# Squares built from the electrons' equations of motion: the out-of-plane π electrons of the molecule C#CC#CN with its C2–C3–C4 angle at 80°

The molecule C₄H₃N (SMILES C#CC#CN, with its heavy atoms numbered from the left), with its C2–C3–C4 angle set to 80°. Bond lengths in Å: C1–C2, C3–C4 1.21. We keep 4 electrons in 4 atom-centred combinations of RHF/6-31G orbitals, and freeze the other 30. They are 1 = p(C1), 2 = p(C2), 3 = p(C3), 4 = p(C4). Only the Coulomb integrals (pp|qq) are kept, and the mean field of the others is included in h.

H = Σ h_pq E_pq + ½ Σ (pq|rs) (E_pq E_rs − δ_qr E_ps), where E_pq = a†_p↑ a_q↑ + a†_p↓ a_q↓. It is defined by these rounded integrals, in units of 10 millihartree, with h_pq = h_qp and (pq|rs) = (qp|rs) = (rs|pq). Any others are zero.
h11 = −112, h22 = −136, h33 = −117, h44 = −130, h12 = −19, h13 = 3, h14 = 1, h23 = −14, h24 = −6, h34 = −19
(11|11) = 62, (11|22) = 35, (11|33) = 19, (11|44) = 19, (22|22) = 66, (22|33) = 33, (22|44) = 29, (33|33) = 65, (33|44) = 35, (44|44) = 65

Proved bounds are rounded outwards, and the gaps between them come from the printed numbers. Means, estimates and other approximate numbers below are rounded one at a time, so a list of them can miss its exact total in the last digit, and one that shows as zero may just be small. The bounds and gains that are used to compare choices come from unrounded coefficients, so a proof with rounded ones can differ from them. Choices that are combined are tuned again together, so their gains do not simply add.

The aim is to bound the lowest energy E of 4 electrons from below, with one pair of squares for each spin orbital. Write a1 = a_1↑, s1↓ = 2 a†_1↓ a_1↓ − 1, z1 = E_11 − 1, T12 = E_12 + E_21 and |A|² = A†A. In these terms,
H = −325 − 8 z1 − 6 z2 + 2.5 z3 − 14.5 z4 − 19 T12 + 3 T13 + T14 − 14 T23 − 6 T24 − 19 T34 + 31 z1² + 33 z2² + 32.5 z3² + 32.5 z4² + 35 z1 z2 + 19 z1 z3 + 19 z1 z4 + 33 z2 z3 + 29 z2 z4 + 35 z3 z4

## A trial state

For an upper bound use a Gutzwiller state ψ. Start from the determinant with these molecular orbitals, given as unnormalized combinations of orbitals 1 to 4:
two electrons in each of (−4, 3, 13, 20) and (20, 15, 2, 0)
Expand it in occupations of the original orbitals, and multiply each term by g_p for every doubly occupied p, with g = (0.55, 0.9, 0.85, 0.6).
Summing exactly over its determinants gives, after rounding,
⟨z⟩ ≈ (0.07, 0.00, −0.21, 0.14), with the variances (0.33, 0.36, 0.35, 0.34)
⟨T12⟩ ≈ 1.80, ⟨T13⟩ ≈ −0.19, ⟨T14⟩ ≈ −0.51, ⟨T23⟩ ≈ 0.51, ⟨T24⟩ ≈ 0.30, ⟨T34⟩ ≈ 1.78
and E ≤ −383.98.

## The squares

The commutator [a_p, H] is a sum of hops h_pq a_q, plus a_p times the potential of the other electrons. Take an operator of that form, with adjustable coefficients:
B_p = (φ_p + Δ_p s_p↓) a_p + Σ f_pq a_q, with φ_p = v_p + Σ Λ_pq z_q, and both sums over q ≠ p.
If B_p were exactly [a_p, H − μN], and removing an electron from p and adding one to it each cost a sharp energy w, measured from the chemical potential μ, then w a_p + B_p and w a_p† − B_p† would both annihilate the ground state. Scaling w and B_p together only changes the weight of their squares, so our w needn't be that energy. So let G_p be (|w a_p + B_p|² + |w a_p† − B_p†|²)/4w, plus the same with the spins exchanged. Its terms with six fermion operators cancel, and expanding gives
G_p = w/2 + ½ Σ f_pq (1 − Λ_pq/2w) T_pq + Δ_p (2 z_p² − 1) + (1 + Δ_p/w) φ_p z_p + (Σ f_pq² + Δ_p² + φ_p²)/2w ≥ 0.
We allow an f_pq only where h_pq isn't zero. Then f_pq + f_qp ≈ 2 h_pq would pay for a whole hop, though it is usually best to pay for only part. Each Δ_p takes 2 Δ_p z_p² out of the repulsion, and the constant is least when w² ≈ Σ f_pq² + Δ_p² + v_p². Whatever hopping is left over can still be bounded by filling levels, and whatever repulsion is left over can be dropped, so long as it stays positive.

## Using only each orbital's own repulsion

Begin with every Λ = 0. For charges that add up to zero, the repulsion is at least about 12.8 Σ z², so equal Δ could be at most about 6.4. Tuning all the coefficients numerically, and keeping the best of five attempts after rounding, gives
w1 = 13.4, B1 = (−1.2 + 6.4 s1↓) a1 − 11.2 a2 + 1.5 a3 + 3.2 a4
w2 = 20, B2 = (6.7 s2↓) a2 − 16.7 a1 − 7.8 a3 − 3.8 a4
w3 = 12.9, B3 = (3.7 + 4.4 s3↓) a3 + 1.4 a1 − 5.1 a2 − 10.6 a4
w4 = 20.9, B4 = (−4.7 + 9.6 s4↓) a4 + 5.1 a1 − 4 a2 − 17.2 a3

Expanded and rounded, without the terms that round to zero, these give
G1 ≈ 7 − 1.8 z1 − 5.6 T12 + 0.8 T13 + 1.6 T14 + 12.8 z1²
G2 ≈ 13.3 − 8.4 T12 − 3.9 T23 − 1.9 T24 + 13.4 z2²
G3 ≈ 8.8 + 5 z3 + 0.7 T13 − 2.6 T23 − 5.3 T34 + 8.8 z3²
G4 ≈ 11.7 − 6.9 z4 + 2.6 T14 − 2 T24 − 8.6 T34 + 19.2 z4²

What the unrounded G leave is
H − Σ G ≈ −365.7 − 6.2 z1 − 6 z2 − 2.5 z3 − 7.6 z4 − 5.1 T12 + 1.6 T13 − 3.2 T14 − 7.6 T23 − 2.1 T24 − 5.1 T34 + 18.2 z1² + 19.6 z2² + 23.7 z3² + 13.3 z4² + 35 z1 z2 + 19 z1 z3 + 19 z1 z4 + 33 z2 z3 + 29 z2 z4 + 35 z3 z4
Exact elimination shows that its quadratic part W(z), before rounding, is nonnegative for charges that add up to zero, so we can drop the square W(z − m), with the tuned centre m = (0.25, −0.2, 0.04, −0.09), which has the same sum as z. With the unrounded coefficients, that leaves a constant of at least −339.25 and a matrix of terms in the E_pq whose eigenvalues, rounded down, are −18.19, −6.67, −6.64 and 4.76. Filling the lowest gives E ≥ −339.25 − 2·18.19 − 2·6.67 = −388.97.

The lower bound is at most 4.99 below the upper bound. Evaluating each nonnegative part in ψ shows where that slack lies.

| part | slack |
| --- | --- |
| G1 | 0.22 |
| G2 | 0.46 |
| G3 | 0.31 |
| G4 | 0.44 |
| the dropped square W(z − m) | 2.43 |
| the one-electron part, above its minimum | 1.12 |
| rounding of the total and of the rows above | 0.01 |

## Adding the other orbitals' charges

The Δ are limited by the patterns of charges on which W nearly vanishes, and it is smallest on about (−0.6, 1.0, −0.1, −0.3). These squares make each charge fluctuate, but say nothing about how different charges are correlated, so the bound acts as if they fluctuated together in the cheapest way. A term Λ_pq lets G_p limit the covariance of z_p and z_q, so it should help most where the covariance that the bound assumes is furthest from that in ψ. The table has every pair. The last column is the gain from allowing that pair's two Λ (computed, allowing several squares for each orbital, and not proved).

| pair | covariance that the bound assumes | in ψ | gain |
| --- | --- | --- | --- |
| 1–2 | −0.29 | −0.30 | 0.75 |
| 1–3 | 0.28 | −0.01 | 1.07 |
| 1–4 | −0.25 | −0.02 | 0.83 |
| 2–3 | −0.31 | −0.04 | 0.92 |
| 2–4 | 0.27 | −0.02 | 1.04 |
| 3–4 | −0.28 | −0.30 | 0.70 |

A pair can help with others though not alone, so we start from all those in the table, and leave out each in turn, smallest gain first, if 90% of their combined gain remains. With several squares still allowed, all the pairs in the table would together gain about 1.86, and 1–3 and 1–4 alone give 1.73 of that. Tuning again as before, with just one G for each orbital, gives
w1 = 12.6, B1 = (−1.5 + 6.1 s1↓ − 8.7 z3 − 8.6 z4) a1 − 10.5 a2 + 1.8 a3 + 3.4 a4
w2 = 22.7, B2 = (0.3 + 8.2 s2↓) a2 − 18.9 a1 − 8.6 a3 − 4.2 a4
w3 = 17.5, B3 = (5.3 + 6.4 s3↓ − 2.4 z1) a3 + 2 a1 − 6.6 a2 − 14.3 a4
w4 = 17.4, B4 = (−4.4 + 8.4 s4↓ + 0.5 z1) a4 + 3.5 a1 − 3.2 a2 − 14.2 a3

Expanded and rounded, without the terms that round to zero, these give
G1 ≈ 6.7 − 2.2 z1 + z3 + z4 − 5.3 T12 + 1.2 T13 + 2.3 T14 + 12.2 z1² + 3 z3² + 2.9 z4² − 12.9 z1 z3 − 12.8 z1 z4 + 5.9 z3 z4
G2 ≈ 14.5 + 0.4 z2 − 9.5 T12 − 4.3 T23 − 2.1 T24 + 16.4 z2²
G3 ≈ 11.5 − 0.7 z1 + 7.2 z3 + 1.1 T13 − 3.3 T23 − 7.2 T34 + 0.2 z1² + 12.8 z3² − 3.3 z1 z3
G4 ≈ 9.3 − 0.1 z1 − 6.5 z4 + 1.7 T14 − 1.6 T24 − 7.1 T34 + 16.8 z4² + 0.7 z1 z4

What the unrounded G leave is
H − Σ G ≈ −367.1 − 4.9 z1 − 6.4 z2 − 5.8 z3 − 9 z4 − 4.3 T12 + 0.7 T13 − 3 T14 − 6.4 T23 − 2.3 T24 − 4.8 T34 + 18.6 z1² + 16.6 z2² + 16.7 z3² + 12.8 z4² + 35 z1 z2 + 35.2 z1 z3 + 31 z1 z4 + 33 z2 z3 + 29 z2 z4 + 29.1 z3 z4
Exact elimination shows that its quadratic part W(z), before rounding, is nonnegative for charges that add up to zero, so we can drop the square W(z − m), with the tuned centre m = (−0.09, −0.18, 0.14, 0.13), which has the same sum as z. With the unrounded coefficients, that leaves a constant of at least −338.3 and a matrix of terms in the E_pq whose eigenvalues, rounded down, are −17.9, −6.54, −6.54 and 2.15. Filling the lowest gives E ≥ −338.3 − 2·17.9 − 2·6.54 = −387.18.

The lower bound is at most 3.20 below the upper bound. Evaluating each nonnegative part in ψ shows where that slack lies.

| part | slack |
| --- | --- |
| G1 | 0.54 |
| G2 | 0.53 |
| G3 | 0.50 |
| G4 | 0.47 |
| the dropped square W(z − m) | 0.24 |
| the one-electron part, above its minimum | 0.91 |
| rounding of the total and of the rows above | 0.01 |

## Result

So −387.18 ≤ E ≤ −383.98 is proved for this Hamiltonian. The window is 3.20 wide (about 32 millihartree). Diagonalizing in floating point gives E ≈ −384.08, which isn't part of the proof.

# The same method for the out-of-plane π electrons of the molecule O=C=CN=O

The molecule C₂HNO₂ (SMILES O=C=CN=O, with its heavy atoms numbered from the left). Bond lengths in Å: O1–C2 1.15; C2–C3 1.33; N–O5 1.21. We keep 6 electrons in 5 atom-centred combinations of RHF/6-31G orbitals, and freeze the other 30. They are 1 = p(O1), 2 = p(C2), 3 = p(C3), 4 = p(N), 5 = p(O5). Only the Coulomb integrals (pp|qq) are kept, and the mean field of the others is included in h. Off-diagonal elements of h that are smaller than 20 millihartree are dropped.

H = Σ h_pq E_pq + ½ Σ (pq|rs) (E_pq E_rs − δ_qr E_ps), where E_pq = a†_p↑ a_q↑ + a†_p↓ a_q↓. It is defined by these rounded integrals, in units of 10 millihartree, with h_pq = h_qp and (pq|rs) = (qp|rs) = (rs|pq). Any others are zero.
h11 = −214, h22 = −195, h33 = −181, h44 = −187, h55 = −187, h12 = −19, h13 = 4, h23 = −16, h34 = −13, h45 = −17
(11|11) = 84, (11|22) = 38, (11|33) = 20, (11|44) = 16, (11|55) = 15, (22|22) = 67, (22|33) = 34, (22|44) = 21, (22|55) = 18, (33|33) = 62, (33|44) = 33, (33|55) = 22, (44|44) = 76, (44|55) = 38, (55|55) = 81

The aim is to bound the lowest energy E of 6 electrons from below, with one pair of squares for each spin orbital. Write a1 = a_1↑, s1↓ = 2 a†_1↓ a_1↓ − 1, z1 = E_11 − 1, T12 = E_12 + E_21 and |A|² = A†A. In these terms,
H = −709 − 83 z1 − 50.5 z2 − 41 z3 − 41 z4 − 53.5 z5 − 19 T12 + 4 T13 − 16 T23 − 13 T34 − 17 T45 + 42 z1² + 33.5 z2² + 31 z3² + 38 z4² + 40.5 z5² + 38 z1 z2 + 20 z1 z3 + 16 z1 z4 + 15 z1 z5 + 34 z2 z3 + 21 z2 z4 + 18 z2 z5 + 33 z3 z4 + 22 z3 z5 + 38 z4 z5

## A trial state

For an upper bound use a Gutzwiller state ψ. Start from the determinant with these molecular orbitals, given as unnormalized combinations of orbitals 1 to 5:
two electrons in each of (50, 15, −6, −2, 2), (0, −5, −2, 25, 50) and (−3, 30, 50, 14, −3)
Expand it in occupations of the original orbitals, and multiply each term by g_p for every doubly occupied p, with g = (0.65, 0.85, 0.65, 0.8, 0.45).
Summing exactly over its determinants gives, after rounding,
⟨z⟩ ≈ (0.71, −0.08, 0.27, −0.13, 0.23), with the variances (0.22, 0.41, 0.36, 0.32, 0.29)
⟨T12⟩ ≈ 1.10, ⟨T13⟩ ≈ −0.77, ⟨T23⟩ ≈ 1.53, ⟨T34⟩ ≈ 0.65, ⟨T45⟩ ≈ 1.66
and E ≤ −808.65.

## Using only each orbital's own repulsion

Begin with every Λ = 0. For charges that add up to zero, the repulsion is at least about 12.3 Σ z², so equal Δ could be at most about 6.2. Tuning all the coefficients numerically, and keeping the best of five attempts after rounding, gives
w1 = 25, B1 = (−23 + 13.6 s1↓) a1 − 15.2 a2 + 7.2 a3
w2 = 10.3, B2 = (0.5 + 3.3 s2↓) a2 − 6.3 a1 − 7.5 a3
w3 = 25.9, B3 = (−2.9 + 7.2 s3↓) a3 + 7.5 a1 − 18.8 a2 − 14.4 a4
w4 = 20.8, B4 = (−0.8 + 6 s4↓) a4 − 11.5 a3 − 16.2 a5
w5 = 22.9, B5 = (−11.7 + 12.9 s5↓) a5 − 17.8 a4

Expanded and rounded, without the terms that round to zero, these give
G1 ≈ 18.8 − 35.5 z1 − 7.6 T12 + 3.6 T13 + 27.2 z1²
G2 ≈ 7 + 0.7 z2 − 3.2 T12 − 3.8 T23 + 6.6 z2²
G3 ≈ 18.8 − 3.7 z3 + 3.8 T13 − 9.4 T23 − 7.2 T34 + 14.4 z3²
G4 ≈ 14.8 − z4 − 5.8 T34 − 8.1 T45 + 12 z4²
G5 ≈ 12.1 − 18.3 z5 − 8.9 T45 + 25.8 z5²

What the unrounded G leave is
H − Σ G ≈ −780.6 − 47.5 z1 − 51.2 z2 − 37.3 z3 − 40 z4 − 35.2 z5 − 8.3 T12 − 3.4 T13 − 2.9 T23 − 0.1 T34 + 14.8 z1² + 26.9 z2² + 16.6 z3² + 26 z4² + 14.7 z5² + 38 z1 z2 + 20 z1 z3 + 16 z1 z4 + 15 z1 z5 + 34 z2 z3 + 21 z2 z4 + 18 z2 z5 + 33 z3 z4 + 22 z3 z5 + 38 z4 z5
Exact elimination shows that its quadratic part W(z), before rounding, is nonnegative for charges that add up to zero, so we can drop the square W(z − m), with the tuned centre m = (0.57, −0.03, 0.11, 0.01, 0.34), which has the same sum as z. With the unrounded coefficients, that leaves a constant of at least −701.99 and a matrix of terms in the E_pq whose eigenvalues, rounded down, are −32.24, −14.44, −14.41, −14.34 and −14.21. Filling the lowest gives E ≥ −701.99 − 2·32.24 − 2·14.44 − 2·14.41 = −824.17.

The lower bound is at most 15.52 below the upper bound.

| part | slack |
| --- | --- |
| G1 | 2.30 |
| G2 | 0.54 |
| G3 | 2.12 |
| G4 | 1.70 |
| G5 | 1.82 |
| the dropped square W(z − m) | 6.53 |
| the one-electron part, above its minimum | 0.50 |
| rounding of the total and of the rows above | 0.01 |

## Adding the other orbitals' charges

The Δ are limited by the patterns of charges on which W nearly vanishes, and it is smallest on about (−0.8, 1.0, −0.8, 0.2, 0.3). The table has every pair. The last column is the gain from allowing that pair's two Λ (computed, allowing several squares for each orbital, and not proved).

| pair | covariance that the bound assumes | in ψ | gain |
| --- | --- | --- | --- |
| 1–2 | −0.19 | −0.14 | 0.49 |
| 1–3 | 0.16 | −0.07 | 0.76 |
| 1–4 | −0.07 | −0.01 | 0.09 |
| 1–5 | −0.04 | −0.01 | 0.14 |
| 2–3 | −0.33 | −0.24 | 1.15 |
| 2–4 | 0.25 | −0.02 | 0.76 |
| 2–5 | −0.06 | −0.02 | 0.07 |
| 3–4 | −0.32 | −0.04 | 1.52 |
| 3–5 | 0.13 | −0.01 | 0.33 |
| 4–5 | −0.22 | −0.25 | 0.29 |

A pair can help with others though not alone, so we start from all those in the table, and leave out each in turn, smallest gain first, if 90% of their combined gain remains. With several squares still allowed, all the pairs in the table would together gain about 3.92, and 1–3, 2–3, 2–4 and 3–4 alone give 3.67 of that. Tuning again as before, with just one G for each orbital, gives
w1 = 19.6, B1 = (−18 + 10.3 s1↓ − 4.4 z3) a1 − 11.7 a2 + 6.3 a3
w2 = 21.9, B2 = (0.7 + 7.8 s2↓ + 1.2 z3) a2 − 13.1 a1 − 15.3 a3
w3 = 27.1, B3 = (−7.8 + 12.8 s3↓ + 7.5 z1 + 11.7 z2 + 5.4 z4) a3 + 6.7 a1 − 15.3 a2 − 13.4 a4
w4 = 30.7, B4 = (−1 + 11.2 s4↓ + 1.9 z2 + 6.3 z3) a4 − 15 a3 − 23.4 a5
w5 = 13.9, B5 = (−7.3 + 8.2 s5↓) a5 − 10.6 a4

Expanded and rounded, without the terms that round to zero, these give
G1 ≈ 15 − 27.5 z1 + 4 z3 − 5.9 T12 + 3.5 T13 + 20.6 z1² + 0.5 z3² − 6.7 z1 z3
G2 ≈ 13.8 + 0.9 z2 − 6.6 T12 − 7.4 T23 + 15.6 z2² + 1.6 z2 z3
G3 ≈ 13.4 − 2.2 z1 − 3.4 z2 − 11.5 z3 − 1.6 z4 + 2.9 T13 − 6 T23 − 6 T34 + z1² + 2.5 z2² + 25.6 z3² + 0.5 z4² + 3.2 z1 z2 + 11 z1 z3 + 1.5 z1 z4 + 17.2 z2 z3 + 2.3 z2 z4 + 8 z3 z4
G4 ≈ 18.8 − 0.1 z2 − 0.2 z3 − 1.4 z4 − 6.7 T34 − 11.7 T45 + 0.1 z2² + 0.6 z3² + 22.4 z4² + 0.4 z2 z3 + 2.6 z2 z4 + 8.6 z3 z4
G5 ≈ 7.1 − 11.6 z5 − 5.3 T45 + 16.4 z5²

What the unrounded G leave is
H − Σ G ≈ −777.1 − 53.4 z1 − 48 z2 − 33.4 z3 − 38.1 z4 − 41.9 z5 − 6.6 T12 − 2.4 T13 − 2.6 T23 − 0.2 T34 + 20.4 z1² + 15.3 z2² + 4.2 z3² + 15.1 z4² + 24.1 z5² + 34.8 z1 z2 + 15.7 z1 z3 + 14.5 z1 z4 + 15 z1 z5 + 14.8 z2 z3 + 16.1 z2 z4 + 18 z2 z5 + 16.5 z3 z4 + 22 z3 z5 + 38 z4 z5
Exact elimination shows that its quadratic part W(z), before rounding, is nonnegative for charges that add up to zero, so we can drop the square W(z − m), with the tuned centre m = (0.58, −0.04, 0.09, 0.25, 0.12), which has the same sum as z. With the unrounded coefficients, that leaves a constant of at least −693.21 and a matrix of terms in the E_pq whose eigenvalues, rounded down, are −30.6, −16.98, −16.65, −16.61 and −15.84. Filling the lowest gives E ≥ −693.21 − 2·30.6 − 2·16.98 − 2·16.65 = −821.67.

The lower bound is at most 13.02 below the upper bound.

| part | slack |
| --- | --- |
| G1 | 1.82 |
| G2 | 1.25 |
| G3 | 2.47 |
| G4 | 2.06 |
| G5 | 1.20 |
| the dropped square W(z − m) | 3.79 |
| the one-electron part, above its minimum | 0.42 |
| rounding of the total and of the rows above | 0.01 |

## Result

So −821.67 ≤ E ≤ −808.65 is proved for this Hamiltonian. The window is 13.02 wide (about 130 millihartree). Diagonalizing in floating point gives E ≈ −809.17, which isn't part of the proof.

# The same method for H₈⁻ as a straight chain with spacing 2.15 Å

H₈⁻, as a straight chain with spacing 2.15 Å. We keep all 9 electrons, in 8 atom-centred combinations of ROHF/cc-pVDZ orbitals of the doublet. They are 1 = s(H1), 2 = s(H2), 3 = s(H3), 4 = s(H4), 5 = s(H5), 6 = s(H6), 7 = s(H7), 8 = s(H8). Only the Coulomb integrals (pp|qq) are kept, and the mean field of the others is included in h. Off-diagonal elements of h that are smaller than 20 millihartree are dropped.

H = Σ h_pq E_pq + ½ Σ (pq|rs) (E_pq E_rs − δ_qr E_ps), where E_pq = a†_p↑ a_q↑ + a†_p↓ a_q↓. It is defined by these rounded integrals, in units of 10 millihartree, with h_pq = h_qp and (pq|rs) = (qp|rs) = (rs|pq). Any others are zero.
h11 = −115, h22 = −136, h33 = −144, h44 = −148, h55 = −148, h66 = −144, h77 = −136, h88 = −115, h12 = −6, h13 = 2, h23 = −6, h34 = −6, h35 = 2, h45 = −6, h46 = 2, h56 = −6, h67 = −6, h68 = 2, h78 = −6
(11|11) = 58, (11|22) = 25, (11|33) = 13, (11|44) = 8, (11|55) = 6, (11|66) = 5, (11|77) = 4, (11|88) = 4, (22|22) = 62, (22|33) = 24, (22|44) = 12, (22|55) = 8, (22|66) = 6, (22|77) = 5, (22|88) = 4, (33|33) = 58, (33|44) = 24, (33|55) = 13, (33|66) = 8, (33|77) = 6, (33|88) = 5, (44|44) = 60, (44|55) = 25, (44|66) = 13, (44|77) = 8, (44|88) = 6, (55|55) = 60, (55|66) = 24, (55|77) = 12, (55|88) = 8, (66|66) = 58, (66|77) = 24, (66|88) = 13, (77|77) = 62, (77|88) = 25, (88|88) = 58

The aim is to bound the lowest energy E of 9 electrons from below, with one pair of squares for each spin orbital. Write a1 = a_1↑, s1↓ = 2 a†_1↓ a_1↓ − 1, z1 = E_11 − 1, T12 = E_12 + E_21 and |A|² = A†A. In these terms,
H = −748 − 21 z1 − 21 z2 − 22 z3 − 22 z4 − 22 z5 − 22 z6 − 21 z7 − 21 z8 − 6 T12 + 2 T13 − 6 T23 − 6 T34 + 2 T35 − 6 T45 + 2 T46 − 6 T56 − 6 T67 + 2 T68 − 6 T78 + 29 z1² + 31 z2² + 29 z3² + 30 z4² + 30 z5² + 29 z6² + 31 z7² + 29 z8² + 25 z1 z2 + 13 z1 z3 + 8 z1 z4 + 6 z1 z5 + 5 z1 z6 + 4 z1 z7 + 4 z1 z8 + 24 z2 z3 + 12 z2 z4 + 8 z2 z5 + 6 z2 z6 + 5 z2 z7 + 4 z2 z8 + 24 z3 z4 + 13 z3 z5 + 8 z3 z6 + 6 z3 z7 + 5 z3 z8 + 25 z4 z5 + 13 z4 z6 + 8 z4 z7 + 6 z4 z8 + 24 z5 z6 + 12 z5 z7 + 8 z5 z8 + 24 z6 z7 + 13 z6 z8 + 25 z7 z8

## A trial state

For an upper bound use a Gutzwiller state ψ. Start from the determinant with these molecular orbitals, given as unnormalized combinations of orbitals 1 to 8:
two electrons in each of (−6, 14, 50, 49, 15, −14, −4, 4), (4, −4, −14, 15, 49, 50, 14, −6), (50, 29, 4, −5, −2, 3, 1, −1) and (−1, 1, 3, −2, −5, 4, 29, 50)
one up electron in (−21, 16, 50, −31, −31, 50, 16, −21)
Expand it in occupations of the original orbitals, and multiply each term by g_p for every doubly occupied p, with g = (0.2, 0.5, 0.35, 0.4, 0.4, 0.35, 0.5, 0.2).
Summing exactly over its determinants gives, after rounding,
⟨z⟩ ≈ (0.06, 0.06, 0.20, 0.18, 0.18, 0.20, 0.06, 0.06), with the variances (0.12, 0.17, 0.23, 0.25, 0.25, 0.23, 0.17, 0.12)
⟨T12⟩ ≈ 1.11, ⟨T13⟩ ≈ −0.30, ⟨T23⟩ ≈ 0.59, ⟨T34⟩ ≈ 0.94, ⟨T35⟩ ≈ −0.38, ⟨T45⟩ ≈ 1.03, ⟨T46⟩ ≈ −0.38, ⟨T56⟩ ≈ 0.94, ⟨T67⟩ ≈ 0.59, ⟨T68⟩ ≈ −0.30, ⟨T78⟩ ≈ 1.11
and E ≤ −768.54.

## Using only each orbital's own repulsion

Begin with every Λ = 0. For charges that add up to zero, the repulsion is at least about 13.7 Σ z², so equal Δ could be at most about 6.9. Tuning all the coefficients numerically, and keeping the best of five attempts after rounding, gives
w1 = 10.4, B1 = (−3.3 + 8.3 s1↓) a1 − 5.9 a2 + 1.9 a3
w2 = 10.8, B2 = (−1.6 + 6.7 s2↓) a2 − 6.1 a1 − 5.8 a3
w3 = 11.5, B3 = (−2.2 + 6.8 s3↓) a3 + 2.1 a1 − 6.2 a2 − 6.2 a4 + 2.1 a5
w4 = 10.8, B4 = (−1.9 + 6.5 s4↓) a4 − 5.8 a3 − 6 a5 + 1.9 a6
w5 = 10.8, B5 = (−1.9 + 6.5 s5↓) a5 + 1.9 a3 − 6 a4 − 5.8 a6
w6 = 11.5, B6 = (−2.2 + 6.8 s6↓) a6 + 2.1 a4 − 6.2 a5 − 6.2 a7 + 2.1 a8
w7 = 10.8, B7 = (−1.6 + 6.7 s7↓) a7 − 5.8 a6 − 6.1 a8
w8 = 10.4, B8 = (−3.3 + 8.3 s8↓) a8 + 1.9 a6 − 5.9 a7

Expanded and rounded, without the terms that round to zero, these give
G1 ≈ 2.6 − 5.9 z1 − 3 T12 + T13 + 16.6 z1²
G2 ≈ 4.2 − 2.6 z2 − 3.1 T12 − 2.9 T23 + 13.4 z2²
G3 ≈ 4.9 − 3.5 z3 + 1.1 T13 − 3.1 T23 − 3.1 T34 + 1.1 T35 + 13.6 z3²
G4 ≈ 4.4 − 3 z4 − 2.9 T34 − 3 T45 + T46 + 13 z4²
G5 ≈ 4.4 − 3 z5 + T35 − 3 T45 − 2.9 T56 + 13 z5²
G6 ≈ 4.9 − 3.5 z6 + 1.1 T46 − 3.1 T56 − 3.1 T67 + 1.1 T68 + 13.6 z6²
G7 ≈ 4.2 − 2.6 z7 − 2.9 T67 − 3.1 T78 + 13.4 z7²
G8 ≈ 2.6 − 5.9 z8 + T68 − 3 T78 + 16.6 z8²

What the unrounded G leave is
H − Σ G ≈ −780.1 − 15.1 z1 − 18.4 z2 − 18.5 z3 − 19 z4 − 19 z5 − 18.5 z6 − 18.4 z7 − 15.1 z8 + 12.4 z1² + 17.6 z2² + 15.4 z3² + 17 z4² + 17 z5² + 15.4 z6² + 17.6 z7² + 12.4 z8² + 25 z1 z2 + 13 z1 z3 + 8 z1 z4 + 6 z1 z5 + 5 z1 z6 + 4 z1 z7 + 4 z1 z8 + 24 z2 z3 + 12 z2 z4 + 8 z2 z5 + 6 z2 z6 + 5 z2 z7 + 4 z2 z8 + 24 z3 z4 + 13 z3 z5 + 8 z3 z6 + 6 z3 z7 + 5 z3 z8 + 25 z4 z5 + 13 z4 z6 + 8 z4 z7 + 6 z4 z8 + 24 z5 z6 + 12 z5 z7 + 8 z5 z8 + 24 z6 z7 + 13 z6 z8 + 25 z7 z8
Exact elimination shows that its quadratic part W(z), before rounding, is nonnegative for charges that add up to zero, so we can drop the square W(z − m), with the tuned centre m = (0.16, 0.1, 0.13, 0.11, 0.11, 0.13, 0.1, 0.16), which has the same sum as z. With the unrounded coefficients, that leaves a constant of at least −758.61 and a matrix of terms in the E_pq whose eigenvalues, rounded down, are −3.68, −3.68, −3.65, −3.65, −3.51, −3.51, −3.42 and −3.42. Filling the lowest gives E ≥ −758.61 − 2·3.68 − 2·3.68 − 2·3.65 − 2·3.65 − 3.51 = −791.44.

The lower bound is at most 22.90 below the upper bound.

| part | slack |
| --- | --- |
| G1 | 0.74 |
| G2 | 1.18 |
| G3 | 2.45 |
| G4 | 1.40 |
| G5 | 1.40 |
| G6 | 2.45 |
| G7 | 1.18 |
| G8 | 0.74 |
| the dropped square W(z − m) | 10.53 |
| the one-electron part, above its minimum | 0.83 |

## Adding the other orbitals' charges

The Δ are limited by the patterns of charges on which W nearly vanishes, and it is smallest on about (0.7, −0.9, 1.0, −1.0, 1.0, −1.0, 0.9, −0.7). The table has the ten pairs with the largest (pp|qq) + |h_pq|, and we try no others. The last column is the gain from allowing that pair's two Λ (computed, allowing several squares for each orbital, and not proved).

| pair | covariance that the bound assumes | in ψ | gain |
| --- | --- | --- | --- |
| 1–2 | −0.13 | −0.08 | 0.58 |
| 1–3 | 0.14 | −0.01 | 1.05 |
| 2–3 | −0.19 | −0.04 | 0.81 |
| 3–4 | −0.20 | −0.08 | 1.02 |
| 3–5 | 0.20 | −0.04 | 0.88 |
| 4–5 | −0.19 | −0.09 | 0.71 |
| 4–6 | 0.20 | −0.04 | 0.88 |
| 5–6 | −0.20 | −0.08 | 1.02 |
| 6–7 | −0.19 | −0.04 | 0.81 |
| 7–8 | −0.13 | −0.08 | 0.58 |

A pair can help with others though not alone, so we start from all those in the table, and leave out each in turn, smallest gain first, if 90% of their combined gain remains. With several squares still allowed, all the pairs in the table would together gain about 3.94, and 1–3, 2–3, 3–4, 3–5, 4–5, 5–6 and 6–7 alone give 3.55 of that. Tuning again as before, with just one G for each orbital, gives
w1 = 8.6, B1 = (−2.6 + 7.1 s1↓ − 1.1 z3) a1 − 4.6 a2 + 1.6 a3
w2 = 13.9, B2 = (−2 + 9.2 s2↓ − 0.9 z3) a2 − 7.4 a1 − 7.4 a3
w3 = 17.1, B3 = (−6.3 + 12.9 s3↓ + 3.7 z1 + 10 z2 + 7.6 z4 + 1.5 z5) a3 + 2.6 a1 − 6.2 a2 − 6.7 a4 + 2.2 a5
w4 = 14.1, B4 = (−2.9 + 9.9 s4↓ + 0.5 z3 + 1.9 z5) a4 − 6.9 a3 − 6.7 a5 + 1.9 a6
w5 = 15, B5 = (−3.6 + 10.9 s5↓ + 0.9 z3 + 3.8 z4 + 1.7 z6) a5 + 2 a3 − 6.6 a4 − 6.9 a6
w6 = 15.5, B6 = (−4.3 + 11.1 s6↓ + 4.8 z5 + 5.3 z7) a6 + 2.1 a4 − 6.4 a5 − 6.6 a7 + 2.5 a8
w7 = 13.1, B7 = (−2.1 + 8.8 s7↓ + 0.5 z6) a7 − 6.6 a6 − 7 a8
w8 = 9.3, B8 = (−3 + 7.6 s8↓) a8 + 1.5 a6 − 5 a7

Expanded and rounded, without the terms that round to zero, these give
G1 ≈ 1.9 − 4.7 z1 + 0.3 z3 − 2.3 T12 + 0.9 T13 + 14.2 z1² + 0.1 z3² − 2 z1 z3
G2 ≈ 4.9 − 3.3 z2 + 0.1 z3 − 3.7 T12 − 3.8 T23 + 18.4 z2² − 1.5 z2 z3
G3 ≈ 4.5 − 1.4 z1 − 3.7 z2 − 11.1 z3 − 2.8 z4 − 0.6 z5 + 1.2 T13 − 2.2 T23 − 2.6 T34 + 1.1 T35 + 0.4 z1² + 2.9 z2² + 25.8 z3² + 1.7 z4² + 0.1 z5² + 2.2 z1 z2 + 6.5 z1 z3 + 1.6 z1 z4 + 0.3 z1 z5 + 17.5 z2 z3 + 4.4 z2 z4 + 0.9 z2 z5 + 13.3 z3 z4 + 2.6 z3 z5 + 0.7 z4 z5
G4 ≈ 4.3 − 0.1 z3 − 4.9 z4 − 0.4 z5 − 3.4 T34 − 3.1 T45 + T46 + 19.8 z4² + 0.1 z5² + 0.9 z3 z4 + 0.1 z3 z5 + 3.2 z4 z5
G5 ≈ 4.2 − 0.2 z3 − 0.9 z4 − 6.2 z5 − 0.4 z6 + T35 − 2.9 T45 − 3.3 T56 + 0.5 z4² + 21.8 z5² + 0.1 z6² + 0.2 z3 z4 + 1.6 z3 z5 + 0.1 z3 z6 + 6.6 z4 z5 + 0.4 z4 z6 + 2.9 z5 z6
G6 ≈ 4.3 − 1.3 z5 − 7.4 z6 − 1.5 z7 + 1.1 T46 − 2.7 T56 − 2.7 T67 + 1.3 T68 + 0.7 z5² + 22.2 z6² + 0.9 z7² + 8.2 z5 z6 + 1.6 z5 z7 + 9.1 z6 z7
G7 ≈ 4.4 − 0.1 z6 − 3.5 z7 − 3.2 T67 − 3.5 T78 + 17.6 z7² + 0.8 z6 z7
G8 ≈ 2.1 − 5.5 z8 + 0.8 T68 − 2.5 T78 + 15.2 z8²

What the unrounded G leave is
H − Σ G ≈ −778.5 − 14.9 z1 − 14 z2 − 11.1 z3 − 13.4 z4 − 13.5 z5 − 14.1 z6 − 16 z7 − 15.5 z8 + 14.4 z1² + 9.7 z2² + 3.1 z3² + 8 z4² + 7.3 z5² + 6.7 z6² + 12.5 z7² + 13.8 z8² + 22.8 z1 z2 + 8.5 z1 z3 + 6.4 z1 z4 + 5.7 z1 z5 + 5 z1 z6 + 4 z1 z7 + 4 z1 z8 + 8 z2 z3 + 7.6 z2 z4 + 7.1 z2 z5 + 6 z2 z6 + 5 z2 z7 + 4 z2 z8 + 9.6 z3 z4 + 8.7 z3 z5 + 7.9 z3 z6 + 6 z3 z7 + 5 z3 z8 + 14.5 z4 z5 + 12.6 z4 z6 + 8 z4 z7 + 6 z4 z8 + 12.8 z5 z6 + 10.4 z5 z7 + 8 z5 z8 + 14.1 z6 z7 + 13 z6 z8 + 25 z7 z8
Exact elimination shows that its quadratic part W(z), before rounding, is nonnegative for charges that add up to zero, so we can drop the square W(z − m), with the tuned centre m = (0.14, 0.12, 0.2, 0.08, −0.01, 0.23, 0.15, 0.09), which has the same sum as z. With the unrounded coefficients, that leaves a constant of at least −752.59 and a matrix of terms in the E_pq whose eigenvalues, rounded down, are −3.94, −3.9, −3.89, −3.88, −3.87, −3.86, −3.85 and −3.83. Filling the lowest gives E ≥ −752.59 − 2·3.94 − 2·3.9 − 2·3.89 − 2·3.88 − 3.87 = −787.68.

The lower bound is at most 19.14 below the upper bound.

| part | slack |
| --- | --- |
| G1 | 0.67 |
| G2 | 1.49 |
| G3 | 3.65 |
| G4 | 2.05 |
| G5 | 2.22 |
| G6 | 3.37 |
| G7 | 1.34 |
| G8 | 0.68 |
| the dropped square W(z − m) | 3.47 |
| the one-electron part, above its minimum | 0.19 |
| rounding of the total and of the rows above | 0.01 |

## Result

So −787.68 ≤ E ≤ −768.54 is proved for this Hamiltonian. The window is 19.14 wide (about 191 millihartree). Diagonalizing in floating point gives E ≈ −769.80, which isn't part of the proof.